H₄³⁺ as a zigzag, lowest π state: a lower bound from the local energy, built term by term

An electron moves around these fixed nuclei, with positions (x, y, z) in bohr:
  1: charge 1 at (8.75, 3.01, 0)
  2: charge 1 at (3.5, −1.75, 0)
  3: charge 1 at (−3.5, 1.75, 0)
  4: charge 1 at (−8.75, −3.01, 0)
E is the lowest level that is odd in z. In atomic units, without the constant repulsion between the nuclei, H = −∇²/2 + V, where V is the sum over the nuclei of −(charge)/(distance from the nucleus). The lowest such state is χ = z times a positive function, as it has no nodes beyond those that its symmetry forces. Since ∇²χ = 0, ∇²(χf) = χΔf, where Δf = ∇²f + 2∇χ·∇f/χ.
A variational calculation with many Gaussians gives E ≈ −0.4732 (computed). The task is to prove a lower bound without a basis set.

Terms that are alike share a coefficient, and are written as sums:
  Σ is over all the nuclei
  Σ_A is over nuclei 1 and 4
  Σ_B is over nuclei 2 and 3
  Σ_K is over the pairs (1, 2) and (4, 3), 7.1 apart
  Σ_L is over the pair (2, 3), 7.8 apart
Inside a sum, a is the electron's distance from the first nucleus and b from the second. So |∇a| = 1 and Δa = 4/a, and c = ∇a·∇b is the cosine of the angle between the directions to the two nuclei. Also r² = x² + y² + z².

The local energy of φ = χ exp(−S) is
  W = Hφ/φ = V + ΔS/2 − |∇S|²/2.
For any state ψ of this symmetry, integration by parts gives ⟨ψ|H − W|ψ⟩ = ∫|∇ψ − ψ∇φ/φ|²/2 ≥ 0, so E ≥ inf W (Barta's inequality). Here S must be finite inside the region. It may have cusps, but no kink across a surface, which would add a delta function to W. W is concave in the coefficients of S, so optimizing them is a convex problem with one constraint for each configuration, and only a few constraints are active. Adding a multiple of f to S changes W at the rate Δf/2 − ∇S·∇f. It can raise the best bound by at most its coefficient times the sum of these rates, weighted by the active constraints' Lagrange multipliers. Limits are for ε → 0⁺. Where W diverges, the constraint is that its leading coefficient is not negative, and the rates are those of that coefficient. The rates use the printed coefficients. Multipliers and optimized values are only computed. The multipliers add up to 1, apart from those where W diverges, and negligible ones are left out. “Proved” means that W ≥ the bound was verified for all configurations by interval arithmetic on boxes, with 1/r as a coordinate far away, and with each pole bounded through its coefficient. Proved bounds are rounded down, and the gaps and their percentages come from the bounds and E as printed.

Start with S = α Σ_A(a) + β Σ_B(a), a product of orbitals on all the nuclei. W's poles at the nuclei must not be negative, so α ≥ 1/2 and β ≥ 1/2. But far away all the ∇a are parallel, so |∇S|² tends to at least 4, and the best bound is only −2. S needs each cusp only near its own nucleus.

Each new term comes from a scan of simple ones, with additive constants sized from the variational calculation. Every candidate in turn is added, with all the coefficients roughly optimized, and one is picked by how close its bound comes to the computed E, with a penalty for a long formula. The other candidates shown are sampled afterwards, favouring those that gain, but leaving out any that beat it or nearly tie. Pairs of the candidates shown are tried too, though some may be skipped. A pair is kept only if it looks clearly better than those tried that include the term picked and have no tiny coefficient. The search also tries dropping a term that it added earlier, or changing any additive constant in it. These tries are reported only when they are adopted.

Round 1. About 140 candidates are tried for a term γf, including these:
  f = Σ_K((a − b)³), Δf = Σ_K(−12a²/b + 48a + 12b²/a − 48b − 12ac + 12bc).
  f = Σ_A(ln(3 + a)), Δf = Σ_A(4/(a(3 + a)) − 1/(3 + a)²).
  f = ln(0.5 Σ_A(exp(−0.4a)) + Σ_B(exp(−0.4a))).
  f = Σ_K(ln(a² + b²)), Δf = Σ_K(20/(a² + b²) − 4a²/(a² + b²)² − 4b²/(a² + b²)² − 8abc/(a² + b²)²).
  f = ln(Σ(1/(10 + a))), for which, with m for the sum, ∇m = Σ((−1/(10 + a)²)∇a), Δm = Σ(2/(10 + a)³ − 4/(a(10 + a)²)) and Δf = Δm/m − |∇m|²/m².
  f = 1/(50 + r²), Δf = 8r²/(50 + r²)³ − 10/(50 + r²)².
With all the coefficients optimized again:
  f | best γ | bound
  Σ_K((a − b)³) | no gain (meaning under about 1% of what is left to gain)
  Σ_A(ln(3 + a)) | 7.9 | −0.584
  ln(0.5 Σ_A(exp(−0.4a)) + Σ_B(exp(−0.4a))) | −1.3 | −0.486
  Σ_K(ln(a² + b²)) | no gain
  ln(Σ(1/(10 + a))) | −21 | −0.518
  1/(50 + r²) | no gain
Keep ln(0.5 Σ_A(exp(−0.4a)) + Σ_B(exp(−0.4a))), so that S = α Σ_A(a) + β Σ_B(a) + γ ln(0.5 Σ_A(exp(−0.4a)) + Σ_B(exp(−0.4a))).
With γ = −1.3, β = 0.04 and α = 0.11, E ≥ −0.4873 is proved, which leaves a gap of 0.014 to the computed E.
At the optimum, the active constraints are:
  (1) (7.3, −2.7, 0), 3.9 from nucleus 2: multiplier 0.53
  (2) (0, 0, 2), 4.4 from nuclei 2 and 3: multiplier 0.47

Round 2. About 140 candidates are tried for a term δf, including these:
  f = Σ_A(a²/(10 + a)), Δf = Σ_A(10/(10 + a) − 8a/(10 + a)² + 2a²/(10 + a)³).
  f = ln(0.7 Σ_A(exp(−0.5a)) + Σ_B(exp(−0.5a))).
  f = Σ_K((a − b)³).
  f = ln(Σ(exp(−a))), for which, with m for the sum, ∇m = Σ((−exp(−a))∇a), Δm = Σ((1 − 4/a) exp(−a)) and Δf = Δm/m − |∇m|²/m².
  f = ln(0.7 Σ_A(exp(−0.6a)) + Σ_B(exp(−0.6a))).
  f = ln(Σ(1/(20 + a))), for which, with m for the sum, ∇m = Σ((−1/(20 + a)²)∇a), Δm = Σ(2/(20 + a)³ − 4/(a(20 + a)²)) and Δf = Δm/m − |∇m|²/m².
  f = xy/√(50 + r²), Δf = 3r²xy/((50 + r²)²√(50 + r²)) − 9xy/((50 + r²)√(50 + r²)).
With all the coefficients optimized again:
  f | rates at (1), (2) | weighted sum | best δ | bound
  Σ_A(a²/(10 + a)) | −0.23, 0.24 | −0.0091 | −0.083 | −0.4863
  ln(0.7 Σ_A(exp(−0.5a)) + Σ_B(exp(−0.5a))) | 0.068, −0.052 | 0.012 | 0.76 | −0.4811
  Σ_K((a − b)³) | 20, −8.0 | 6.8 | 0.000074 | −0.4863
  ln(Σ(exp(−a))) | 0.18, 0.085 | 0.14 | 0.048 | −0.4843
  ln(0.7 Σ_A(exp(−0.6a)) + Σ_B(exp(−0.6a))) | 0.087, −0.041 | 0.027 | 0.35 | −0.4823
  ln(Σ(1/(20 + a))) | 0.0061, −0.0079 | −0.00048 | −3.3 | −0.4858
  xy/√(50 + r²) | 0.35, 0 | 0.19 | 0.014 | −0.4842
Keep ln(0.7 Σ_A(exp(−0.5a)) + Σ_B(exp(−0.5a))), so that S = α Σ_A(a) + β Σ_B(a) + γ ln(0.5 Σ_A(exp(−0.4a)) + Σ_B(exp(−0.4a))) + δ ln(0.7 Σ_A(exp(−0.5a)) + Σ_B(exp(−0.5a))).
With δ = 0.8, γ = −2.35, β = 0.02 and α = 0.121, E ≥ −0.4813 is proved, which leaves a gap of 0.0081.
At the optimum, the active constraints are:
  (1) (2.1, 0.5, 2.7), 3.8 from nucleus 2: multiplier 0.65
  (2) (−10, 0.8, 0), 4.0 from nucleus 4: multiplier 0.21
  (3) (−5.2, 3.5, 0), 2.4 from nucleus 3: multiplier 0.14

Round 3. About 140 candidates are tried for a term ηf, including these:
  f = ln(Σ(1/(100 + a²))), for which, with m for the sum, ∇m = Σ((−2a/(100 + a²)²)∇a), Δm = Σ(8a²/(100 + a²)³ − 10/(100 + a²)²) and Δf = Δm/m − |∇m|²/m².
  f = y²/(50 + r²)², Δf = 2/(50 + r²)² − 36y²/(50 + r²)³ + 24r²y²/(50 + r²)⁴.
  f = ln(1.5 Σ_A(exp(−a)) + Σ_B(exp(−a))).
  f = Σ_K(b/(3 + a)), Δf = Σ_K(4/(b(3 + a)) − 4b/(a(3 + a)²) − 2c/(3 + a)² + 2b/(3 + a)³).
  f = ln(Σ(1/(2 + a)²)), for which, with m for the sum, ∇m = Σ((−2/(2 + a)³)∇a), Δm = Σ(6/(2 + a)⁴ − 8/(a(2 + a)³)) and Δf = Δm/m − |∇m|²/m².
  f = Σ_B(ln(1 + a)), Δf = Σ_B(4/(a(1 + a)) − 1/(1 + a)²).
With all the coefficients optimized again:
  f | rates at (1), (2), (3) | weighted sum | best η | bound
  ln(Σ(1/(100 + a²))) | −0.012, 0.014, 0.0081 | −0.0037 | −0.81 | −0.4797
  y²/(50 + r²)² | 0.00020, 0.000025, −0.00027 | 0.000097 | 5.8 | −0.4808
  ln(1.5 Σ_A(exp(−a)) + Σ_B(exp(−a))) | −0.039, 0.015, −0.14 | −0.042 | −0.022 | −0.4804
  Σ_K(b/(3 + a)) | 0.015, −0.029, −0.0034 | 0.0032 | 0.094 | −0.4809
  ln(Σ(1/(2 + a)²)) | 0.0064, 0.050, 0.017 | 0.017 | 0.017 | −0.4808
  Σ_B(ln(1 + a)) | 0.019, −0.070, −0.044 | −0.0085 | −0.015 | −0.4810
Keep ln(Σ(1/(100 + a²))), so that S = α Σ_A(a) + β Σ_B(a) + γ ln(0.5 Σ_A(exp(−0.4a)) + Σ_B(exp(−0.4a))) + δ ln(0.7 Σ_A(exp(−0.5a)) + Σ_B(exp(−0.5a))) + η ln(Σ(1/(100 + a²))).
With η = −0.8, δ = 0.9, γ = −2.47, β = 0.015 and α = 0.09, E ≥ −0.4801 is proved, which leaves a gap of 0.0069.
At the optimum, the active constraints are:
  (1) (2.7, 0.2, 3.7), 4.3 from nucleus 2: multiplier 0.88
  (2) (9.4, −0.3, 0), 3.4 from nucleus 1: multiplier 0.06
  (3) (4, −2.5, 0), 0.90 from nucleus 2: multiplier 0.06

Round 4. About 130 candidates are tried for a term ζf, including these:
  f = ln(Σ(exp(−0.25a))), for which, with m for the sum, ∇m = Σ((−0.25 exp(−0.25a))∇a), Δm = Σ((0.0625 − 1/a) exp(−0.25a)) and Δf = Δm/m − |∇m|²/m².
  f = ln(Σ(1/(30 + a²))), for which, with m for the sum, ∇m = Σ((−2a/(30 + a²)²)∇a), Δm = Σ(8a²/(30 + a²)³ − 10/(30 + a²)²) and Δf = Δm/m − |∇m|²/m².
  f = Σ_K(ln(a² + b²)).
  f = Σ_L(ln(5 + (a − b)²)), Δf = Σ_L(8(a − b)/(a(5 + (a − b)²)) − 8(a − b)/(b(5 + (a − b)²)) + 4(1 − c)/(5 + (a − b)²) + 8(a − b)²(c − 1)/(5 + (a − b)²)²).
With all the coefficients optimized again:
  f | rates at (1), (2), (3) | weighted sum | best ζ | bound
  ln(Σ(exp(−0.25a))) | 0.0181, −0.00585, −0.266 | −0.00038 | no gain
  ln(Σ(1/(30 + a²))) | 0.0090, −0.0037, −0.053 | 0.0045 | 0.42 | −0.4783
  Σ_K(ln(a² + b²)) | −0.012, −0.042, 0.025 | −0.012 | −0.10 | −0.4786
  Σ_L(ln(5 + (a − b)²)) | −0.023, −0.078, −0.46 | −0.053 | −0.010 | −0.4792
Keep ln(Σ(1/(30 + a²))), so that S = α Σ_A(a) + β Σ_B(a) + γ ln(0.5 Σ_A(exp(−0.4a)) + Σ_B(exp(−0.4a))) + δ ln(0.7 Σ_A(exp(−0.5a)) + Σ_B(exp(−0.5a))) + η ln(Σ(1/(100 + a²))) + ζ ln(Σ(1/(30 + a²))).
With ζ = 0.4, η = −2, δ = 0.9, γ = −2.54, β = −0.0009 and α = 0.071, E ≥ −0.4785 is proved, which leaves a gap of 0.0053.
At the optimum, the active constraints are:
  (1) (−2.4, −0.4, 2.8), 3.7 from nucleus 3: multiplier 0.52
  (2) (2.8, 0, 5.7), 6.0 from nucleus 2: multiplier 0.29
  (3) (−4.5, 3.2, 0), 1.8 from nucleus 3: multiplier 0.13
  (4) (8.3, 0.3, 0), 2.7 from nucleus 1: multiplier 0.06

Round 5. About 130 candidates are tried for a term κf, including these:
  f = 1/Σ(a), for which, with m for the sum, ∇m = Σ((1)∇a), Δm = Σ(4/a) and Δf = 2|∇m|²/m³ − Δm/m².
  f = Σ_B(√(50 + a²)), Δf = Σ_B(5/√(50 + a²) − a²/((50 + a²)√(50 + a²))).
  f = Σ_K(ln(a² + b²)).
  f = Σ_L((a − b)⁴), Δf = Σ_L(16(a − b)³/a − 16(a − b)³/b + 24(1 − c)(a − b)²).
One more from the sample is left out, because its weighted sum of rates is unreliable.
With all the coefficients optimized again:
  f | rates at (1), (2), (3), (4) | weighted sum | best κ | bound
  1/Σ(a) | −0.00034, 0.00076, 0.00038, −0.000041 | 0.000091 | 4.0 | −0.4781
  Σ_B(√(50 + a²)) | 0.223, −0.302, −0.118, −0.0844 | 0.0080 | 0.017 | −0.4782
  Σ_K(ln(a² + b²)) | 0.043, −0.099, −0.031, 0.12 | −0.0032 | no gain
  Σ_L((a − b)⁴) | 120, 48, −1500, −330 | −140 | −0.000011 | −0.4773
Keep Σ_L((a − b)⁴), so that S = α Σ_A(a) + β Σ_B(a) + γ ln(0.5 Σ_A(exp(−0.4a)) + Σ_B(exp(−0.4a))) + δ ln(0.7 Σ_A(exp(−0.5a)) + Σ_B(exp(−0.5a))) + η ln(Σ(1/(100 + a²))) + ζ ln(Σ(1/(30 + a²))) + κ Σ_L((a − b)⁴).
With κ = −0.00001, ζ = 0.4, η = −2, δ = 0.6, γ = −2.061, β = 0.015 and α = 0.076, E ≥ −0.4775 is proved, which leaves a gap of 0.0043.

In all, S = 0.076 Σ_A(a) + 0.015 Σ_B(a) − 2.061 ln(0.5 Σ_A(exp(−0.4a)) + Σ_B(exp(−0.4a))) + 0.6 ln(0.7 Σ_A(exp(−0.5a)) + Σ_B(exp(−0.5a))) − 2 ln(Σ(1/(100 + a²))) + 0.4 ln(Σ(1/(30 + a²))) − 0.00001 Σ_L((a − b)⁴)
gives E ≥ −0.4775. The gap is 0.91% of the binding energy, −E.